Cutting a C₂₀H₁₂ hydrocarbon with one pentagon, three hexagons and one heptagon into fragments: lower bounds in the extended Hubbard model

The molecule is C₂₀H₁₂, with the SMILES C1=CC2=CC3=CC=C4C=CC=C5C=CC(=CC2=C1)C3=C45. Its 20 carbons, numbered in that order, have one π orbital each, and the 24 bonds are 1–2–…–18, 19–20, 1–18, 3–17, 5–19, 8–20, 12–20 and 15–19. The Hamiltonian is H = −Σ tᵢⱼhᵢⱼ + U Σ nᵢ↑nᵢ↓ + V Σ (nᵢ − 1)(nⱼ − 1), where hᵢⱼ = Σσ (c†ᵢσ cⱼσ + h.c.) hops along a bond. The hopping tᵢⱼ is 0.9 on 3–17, and 1 on the other bonds, with U = 3 and V = 0.5 on the bonds.

We bound E₀, the lowest energy of this finite lattice model with 20 π electrons, using interacting pieces of at most seven atoms.

Bounds are rounded outwards (lower ones down, upper ones up, after a tiny safety margin that can shift even round values). Gaps and percentages come from the printed numbers.

From above, the best determinant found, which breaks spin symmetry with |n↑ − n↓| up to 0.49, gives −15.191 and a matrix-product state of bond dimension 300 gives E₀ ≤ −16.972, with a hopping energy of −25.5. For a lower bound, put xᵢ = nᵢ − 1 and qᵢ = xᵢ²/2. Since Σxᵢ = 0, the on-site terms equal 3Σqᵢ, and any multiple μΣxᵢ can be subtracted. If H is cut into pieces, E₀ is at least the sum of their lowest eigenvalues, each taken over all electron numbers N and spins S (Anderson's bound).

Start with the stars (an atom and its neighbours). Each term is shared equally among those of the 20 pieces that contain it. Here μ = 0. Like pieces share a row.

piece | how many | N, S | energy ≥
−(1/2)(h₁₂ + h₂₃) + q₁ + q₂ + (3/4)q₃ + (1/4)(x₁x₂ + x₂x₃) | 8 | 3, 1/2 | −1.032
−(1/2)(h₁₂ + h₁,₁₈) + q₁ + q₂ + q₁₈ + (1/4)(x₁x₂ + x₁x₁₈) | 2 | 3, 1/2 | −1.001
−0.5(h₂₃ + h₃₄) − 0.45h₃,₁₇ + q₂ + q₄ + 0.75(q₃ + q₁₇) + 0.25(x₂x₃ + x₃x₄ + x₃x₁₇) | 2 | 4, 1 | −1.290
−(1/2)(h₃₄ + h₄₅) + (3/4)(q₃ + q₅) + q₄ + (1/4)(x₃x₄ + x₄x₅) | 2 | 3, 1/2 | −1.063
−(1/2)(h₄₅ + h₅₆ + h₅,₁₉) + q₄ + q₆ + (3/4)(q₅ + q₁₉) + (1/4)(x₄x₅ + x₅x₆ + x₅x₁₉) | 4 | 4, 1 | −1.347
−(1/2)(h₅,₁₉ + h₁₅,₁₉ + h₁₉,₂₀) + (3/4)(q₅ + q₁₅ + q₁₉ + q₂₀) + (1/4)(x₅x₁₉ + x₁₅x₁₉ + x₁₉x₂₀) | 2 | 4, 1 | −1.398

So E₀ ≥ −8×1.032 − 2×1.001 − 2×1.290 − 2×1.063 − 4×1.347 − 2×1.398 = −23.148. The pieces' ground states disagree: ⟨h₅₆⟩ is 1.08 in {4, 5, 6, 19} but 1.41 in {5, 6, 7} (the symmetry-averaged trial state has 0.92), and ⟨q₃⟩ is 0.097 in {3, 16, 17, 18} but 0.216 in {2, 3, 4, 17} (the trial state has 0.171). Moving a little of a term to the piece where it contributes the higher energy raises the sum.

The next table tunes the shares, then adds a free-electron piece that spans the whole graph (its minimum is −Σ|one-electron levels|), and then lets overlapping pieces trade terms Sᵢ·Sⱼ, xᵢxⱼ and longer hops that cancel in the sum. Each entry has its own tuned μ.

pieces | how many | atoms in each | equal | tuned | free piece | trades | gap/hopping energy | seconds
bonds | 24 | 2 | −39.69 | −39.64 | −25.58 | −25.58 | 34% | 3.9
stars | 20 | 3–4 | −23.15 | −20.45 | −20.39 | −20.23 | 13% | 5.9
connected triples | 36 | 3 | −26.03 | −23.91 | −21.88 | −21.75 | 19% | 10
pentagons, hexagons and heptagons | 5 | 5–7 | −20.99 | −20.90 | −20.16 | −19.98 | 12% | 89
connected sets of four | 62 | 4 | −26.09 | −20.18 | −20.12 | −19.21 | 8.8% | 63
bonds with all their neighbours | 24 | 4–6 | −22.97 | −19.77 | −19.74 | −18.39 | 5.6% | 76

For the bonds with all their neighbours, the three steps remove 53%, 1% and 23% of the equal shares' gap. The connected sets of four end above the pentagons, hexagons and heptagons, although the latter have up to seven atoms.

Here is a whole certificate on the pentagons, hexagons and heptagons, with the shares from the column “free piece” rounded. Here μ = 0. Copies are images under the twofold symmetry of H. A piece's slack is its mean in the symmetry-averaged trial state less its bound.

piece | copies | N, S | energy ≥ | slack
−(h₁₂ + h₁,₁₈) − 0.7(h₂₃ + h₁₇,₁₈) − 0.5h₃,₁₇ + 3(q₁ + q₂ + q₁₈) + 1.6(q₃ + q₁₇) − 0.1(x₃ + x₁₇) + 0.5(x₁x₂ + x₁x₁₈ + x₂x₃ + x₁₇x₁₈) | 1 | 6, 0 | −2.723 | 0.293
−0.6(h₃₄ + h₄₅ + h₁₅,₁₆ + h₁₆,₁₇) − 0.3(h₃,₁₇ + h₅,₁₉ + h₁₅,₁₉) + 1.4(q₃ + q₁₇) + 3(q₄ + q₁₆) + 1.1(q₅ + q₁₅) + 0.8q₁₉ + 0.1(x₃ + x₁₇) + 0.5(x₃x₄ + x₃x₁₇ + x₄x₅ + x₁₅x₁₆ + x₁₆x₁₇) + 0.1(x₅x₁₉ + x₁₅x₁₉) | 1 | 7, 1/2 | −2.340 | 0.584
−0.7h₅₆ − 0.3h₅,₁₉ − 0.9h₆₇ − 0.6h₇₈ − 0.4h₈,₂₀ − 0.2h₁₉,₂₀ + 1.9q₅ + 3(q₆ + q₇) + 1.7q₈ + 1.1q₁₉ + 1.5q₂₀ + 0.5(x₅x₆ + x₆x₇ + x₇x₈) + 0.4x₅x₁₉ + 0.2x₈x₂₀ + 0.25x₁₉x₂₀ | 2 | 6, 0 | −2.194 | 0.649
−0.6(h₈₉ + h₁₁,₁₂) − (h₉,₁₀ + h₁₀,₁₁) + 1.3(q₈ + q₁₂) + 3(q₉ + q₁₀ + q₁₁) + 0.5(x₈x₉ + x₉x₁₀ + x₁₀x₁₁ + x₁₁x₁₂) + 0.3(x₈x₂₀ + x₁₂x₂₀) | 1 | 5, 1/2 or 7, 1/2 | −2.482 | 0.296
−0.3(h₂₃ + h₅₆ + h₁₄,₁₅ + h₁₇,₁₈) − 0.4(h₃₄ + h₄₅ + h₅,₁₉ + h₇₈ + h₈₉ + h₁₁,₁₂ + h₁₂,₁₃ + h₁₅,₁₆ + h₁₅,₁₉ + h₁₆,₁₇) − 0.1(h₃,₁₇ + h₆₇ + h₁₃,₁₄) − 0.6(h₈,₂₀ + h₁₂,₂₀ + h₁₉,₂₀) | 1 | free | −8.385 | 0.874

So E₀ ≥ −2.723 − 2.340 − 2×2.194 − 2.482 − 8.385 = −20.318. The slacks of all copies add up to 3.345, which is this certificate's gap up to rounding, and 39% of that lies in the piece on {5, 6, 7, 8, 19, 20} and its image. The best entry in the table of all the cuts gives −18.39 ≤ E₀ ≤ −16.972.